Free energy of the Ising model with couplings of both signs on the hyperhoneycomb lattice with two types of bond

The infinite hyperhoneycomb lattice has sites A, B, C and D in each cell (x,y,z). With a bare letter meaning cell 0, the bonds of type 1 are the translates of A–B, A–B(0,−1,0), C–D and C–D(−1,0,0); those of type 2 are the translates of A–D(0,0,−1) and B–C. Each site has a spin + or −, and δᵢⱼ is 1 for equal spins and 0 otherwise. The Boltzmann weight has a factor (3/2)^δᵢⱼ for each bond of type 1 and (2/3)^δᵢⱼ for each bond of type 2. Up to a shift of the energy's zero, that is H = −ΣJσᵢσⱼ with βJ₁ = 0.203 and βJ₂ = −0.203. Z sums these weights on a box of N sites with free boundaries. Bound p = lim (ln Z)/N, which is −βf per site.

Bounds are rounded outwards (lower ones down, upper ones up), and the gaps between them come from the printed numbers.

The best product state found is uniform. By Gibbs–Bogoliubov, p is at least any state's entropy plus its mean log weight, here ln 2 + (1/2) ln(3/2) + (1/4) ln(2/3), so p ≥ 0.7945.

Order the sites by z, then y, then x, then letter, and write the weight as a product of one factor W per site, which depends on that site and on a few earlier ones, its shield. Summing over the last site turns its W into a number R(shield), and so on backwards, so each site multiplies Z by between min R and max R. Moving a positive factor from some sites in one W to their translates in another leaves p unchanged, and can make R more even. Each site is numbered 0, and its shield 1, 2, … is the first k of its list, but always includes those before the semicolon, with which it interacts.
A: B(0,−1,0), D(0,0,−1); D(−1,0,0), D(0,1,−1), D(0,2,−1), D(1,1,−1), D(0,−1,0), B(1,−1,0), D(1,0,−1), D(0,3,−1)
B: A; D(−1,0,0), D(0,1,−1), D(0,2,−1), D(1,1,−1), D(0,−1,0), B(1,−1,0), D(1,0,−1), D(0,3,−1), D(1,2,−1)
C: B, D(−1,0,0); D(0,−1,0), D(1,1,−1), B(1,−1,0), D(1,0,−1), D(1,−1,0), D(2,1,−1), D(1,2,−1), D(0,−2,0)
D: C; D(0,−1,0), D(1,1,−1), B(1,−1,0), D(1,0,−1), D(1,−1,0), D(2,1,−1), D(1,2,−1), D(0,−2,0), B(2,−1,0)
Shield states are listed up to reversing all spins.

With nothing moved, only the sites that interact with site 0 matter.
A: W = (3/2)^(δ₀₁ − δ₀₂), so R(++) = 2, R(+−) = 3/2 + 2/3 = 13/6.
B: W = (3/2)^δ₀₁, and R = 3/2 + 1 = 5/2 always.
C: W = (3/2)^(−δ₀₁ + δ₀₂), so R(++) = 2, R(+−) = 2/3 + 3/2 = 13/6.
D: W = (3/2)^δ₀₁, and R = 3/2 + 1 = 5/2 always.
Hence 2 × 5/2 × 2 × 5/2 ≤ e^(4p) ≤ 13/6 × 5/2 × 13/6 × 5/2, and 0.804 ≤ p ≤ 0.845.

At k = 2, move factors from 1,2 of C to 0,2 of B.
A: W = (3/2)^(δ₀₁ − δ₀₂), so R(++) = 2, R(+−) = 3/2 + 2/3 = 13/6.
B: W = (3/2)^δ₀₁ · (12/13)^δ₀₂, so R(++) = 18/13 + 1 = 31/13, R(+−) = 3/2 + 12/13 = 63/26.
C: W = (3/2)^(−δ₀₁ + δ₀₂) · (13/12)^δ₁₂, and R = 2×13/12 = 13/6 always.
D: W = (3/2)^δ₀₁, and R = 3/2 + 1 = 5/2 always.
Hence 2 × 31/13 × 13/6 × 5/2 ≤ e^(4p) ≤ 13/6 × 63/26 × 13/6 × 5/2, and 0.812 ≤ p ≤ 0.837.

At k = 3, move factors from 1,2 of A to 0,3 of B; 1,2 of B to 0,3 of A and 1,2 of C to 0,2 of B.
A: W = (3/2)^(δ₀₁ − δ₀₂) · (13/12)^δ₁₂ · (65/66)^δ₀₃, so R(+++) = R(++−) = 845/792 + 13/12 = 1703/792, R(+−+) = 65/44 + 2/3 = 283/132, R(+−−) = 3/2 + 65/99 = 427/198.
B: W = (3/2)^δ₀₁ · (12/13)^(δ₀₂ + δ₀₃) · (66/65)^δ₁₂, so R(+++) = 1.2978 + 1.0154 = 2.3132, R(++−) = 1.4059 + 0.9373 = 2.3432, R(+−+) = 1.3846 + 0.9231 = 2.3077, R(+−−) = 1.5000 + 0.8521 = 2.3521.
C: W = (3/2)^(−δ₀₁ + δ₀₂) · (13/12)^δ₁₂, and R = 2×13/12 = 13/6 always.
D: W = (3/2)^δ₀₁, and R = 3/2 + 1 = 5/2 always.
Hence, rounding outwards, 283/132 × 2.3076 × 13/6 × 5/2 ≤ e^(4p) ≤ 427/198 × 2.3521 × 13/6 × 5/2, and 0.8220 ≤ p ≤ 0.8284.

At k = 4, move factors from 1,2 of A to 0,3 of B; 1,2 of B to 0,3 of A; 1,3 of B to 0,4 of A and 1,2 of C to 0,2 of B.
A: W = (3/2)^(δ₀₁ − δ₀₂) · (13/12)^δ₁₂ · (61/62)^(δ₀₃ + δ₀₄), so R(++++) = R(++−−) = 1.0487 + 1.0833 = 2.1320, R(+−++) = 1.4520 + 0.6667 = 2.1187, R(+−−−) = 1.5000 + 0.6453 = 2.1453, and otherwise R = 2.1317.
B: W = (3/2)^δ₀₁ · (12/13)^(δ₀₂ + δ₀₃) · (62/61)^(δ₁₂ + δ₁₃), so R(++++) = R(+++−) = 1.32036 + 1.03306 ≈ 2.3534, R(+−−+) = R(+−−−) = 1.5000 + 0.8521 = 2.3521, and otherwise R = 2.3455.
C: W = (3/2)^(−δ₀₁ + δ₀₂) · (13/12)^δ₁₂, and R = 2×13/12 = 13/6 always.
D: W = (3/2)^δ₀₁, and R = 3/2 + 1 = 5/2 always.
Hence, rounding outwards, 2.1186 × 2.3455 × 13/6 × 5/2 ≤ e^(4p) ≤ 2.1454 × 2.3535 × 13/6 × 5/2, and 0.8231 ≤ p ≤ 0.8272.

Next, arbitrary moved factors are optimized for each side separately, the lower one by a local search. The upper bound is then the Markov entropy decomposition, which replaces the entropy per site by that of a site given its shield. Gaps are relative to Δ = p − 0.7945, the gain over uniformly random states, which is 0.0306 at the midpoint of the best bounds.
k | shield states | p ≥ | p ≤ | gap/Δ | time
1 | 6 | 0.804 | 0.845 | 134% | 0.09 s
2 | 8 | 0.812 | 0.837 | 82% | 0.1 s
3 | 16 | 0.8228 | 0.8276 | 16% | 0.1 s
4 | 32 | 0.8246 | 0.8257 | 3.6% | 0.1 s
6 | 128 | 0.82507 | 0.82520 | 0.42% | 0.2 s
8 | 512 | 0.825093 | 0.825168 | 0.25% | 0.3 s
10 | 2,048 | 0.825110 | 0.825150 | 0.13% | 2 s

The Bethe approximation, 0.825130, is not excluded by the bounds. At k = 8, the upper bound is 0.845 with nothing moved, no better with one-site factors, 0.825170 with pairs, no better with triples and 0.825168 with four-site factors, as with all factors.

The local distribution that attains the k = 10 upper bound has, uncertified, ⟨δᵢⱼ⟩ = 0.600 on type 1 and ⟨δᵢⱼ⟩ = 0.400 on type 2, against 0.500 and 0.500 in the product state. With the weight (2/3)^(δᵢⱼ) changed to w^(δᵢⱼ), the bounds on p are these.
w | product state ≥ | k = 8 ≥ | k = 8 ≤
1/3 | 0.621 | 0.71334 | 0.71380
1/2 | 0.722 | 0.77235 | 0.77255
3/5 | 0.768 | 0.80466 | 0.80478
2/3 | 0.794 | 0.825093 | 0.825168
3/4 | 0.823 | 0.849501 | 0.849550
4/5 | 0.840 | 0.863592 | 0.863630
7/8 | 0.862 | 0.884011 | 0.884033